The mixture A₃B₂ in a two-dimensional trap, with Gaussian forces

Three bosons A of mass 1 and two bosons B of mass 3 move in ℝ², each with p²/2m + ½mx² (ħ = ω = 1). A pair at distance r has V = −0.5 exp(−r²/2.25) for AA, V = −2 exp(−r²/2.25) for AB and V = 0 for BB. E is the ground-state energy.

Bounds, including those on the pairs' levels, are rounded outwards (lower ones down, upper ones up). The gap and percentages come from the printed numbers.

The total mass is 3 + 6 = 9. Post's identity makes H − 1 a sum of pair terms ½wp² + ½kr² + V, with k = mm′/9 and w = (m + m′)²/(9mm′). Bazley's projection certifies their levels.
pair | number | k | w | √(wk) | first order | level ≥
AA | 3 | 1/9 | 4/9 | 0.2222 | 0.2222 − 0.2647 | −0.0757
AB | 6 | 1/3 | 16/27 | 0.4444 | 0.4444 − 1.2558 | −0.9896
BB | 1 | 1 | 4/9 | 0.66667 | 0.6667 + 0 | 0.6666
So E ≥ 1 − 3 × 0.0757 − 6 × 0.9896 + 0.6666 = −4.4981.

The internal kinetic energy of A₃ and B₂ can be reshared, since any normalized mix of pᵢ − P/N, pⱼ − P′/N′ and two species' relative momentum is conjugate to r, with P and P′ their total momenta. A share s from N bosons of total mass M gives like pairs w = 4s/M, and n unlike pairs √w = Σ√(s(N − 1)²/Mn) + √((M + M′)²/9MM′n). A gives 0.26 (was 1/3) to AA and 0.74 (was 2/3) to AB; B gives 0.67 (was 1/3) to AB and 0.33 (was 2/3) to BB (0.26 s to optimize).
pair | w, rounded down | √(wk) | first order | level ≥
AA | 0.26 × 4/3 ≥ 0.34666 | 0.1963 | 0.1963 − 0.2801 | −0.1187
AB | [√(0.74 × 2/9) + √(0.67 × 1/36) + √(1/12)]² ≥ 0.68992 | 0.4796 | 0.4796 − 1.2200 | −0.9186
BB | 0.33 × 2/3 ≥ 0.22000 | 0.4690 | 0.4690 + 0 | 0.4690
Now E ≥ 1 − 3 × 0.1187 − 6 × 0.9186 + 0.4690 = −4.3987.

From above take exp(−½Σar²), with a = 0.19 for AA, 0.67 for AB and 1.1 for BB. A pair has ⟨r²⟩ = R and ⟨exp(−r²/2.25)⟩ = (1 + R/2.25)^(−1), where R is its resistance in a network of conductances a. Modes within A have stiffness 3 × 0.19 + 2 × 0.67 = 1.91 and within B have stiffness 3 × 0.67 + 2 × 1.1 = 4.21. Energies are rounded up.
pair | R | (1/2)a(1/m + 1/m′) | (1/2)kR | ⟨V⟩ | all such pairs
AA | 2/1.91 ≈ 1.0471 | 0.19000 | 0.05818 | −0.34120 | −0.27906
AB | (2/3)/1.91 + (1/2)/4.21 + 1/4.020 ≈ 0.71656 | 0.44667 | 0.11943 | −1.51690 | −5.70480
BB | 2/4.21 ≈ 0.47506 | 0.36667 | 0.23753 | 0 | 0.60420
With the centre of mass, E ≤ −4.3796.

So −4.3987 ≤ E ≤ −4.3796. The gap 0.0191 is 0.19% of the trial state's Σ|⟨V⟩| = 10.1, and resharing closed 84% of Post's. Gaussians of the unrounded widths overshoot the reshared levels by totals of 0.0036 for AA, 0.0152 for AB and 0.0001 for BB, leaving 0.0002 for the trial state's extra kinetic energy and rounding.

Changing only AB gives:
V for AB | A's share to AB | Post | reshared | upper
2 exp(−r²/2.25) | 0.3 | 9.523 | 9.709 | 10.591
−exp(−r²/2.25) | 0.64 | 0.017 | 0.045 | 0.060
−4 exp(−r²/2.25) | 0.83 | −14.176 | −13.842 | −13.820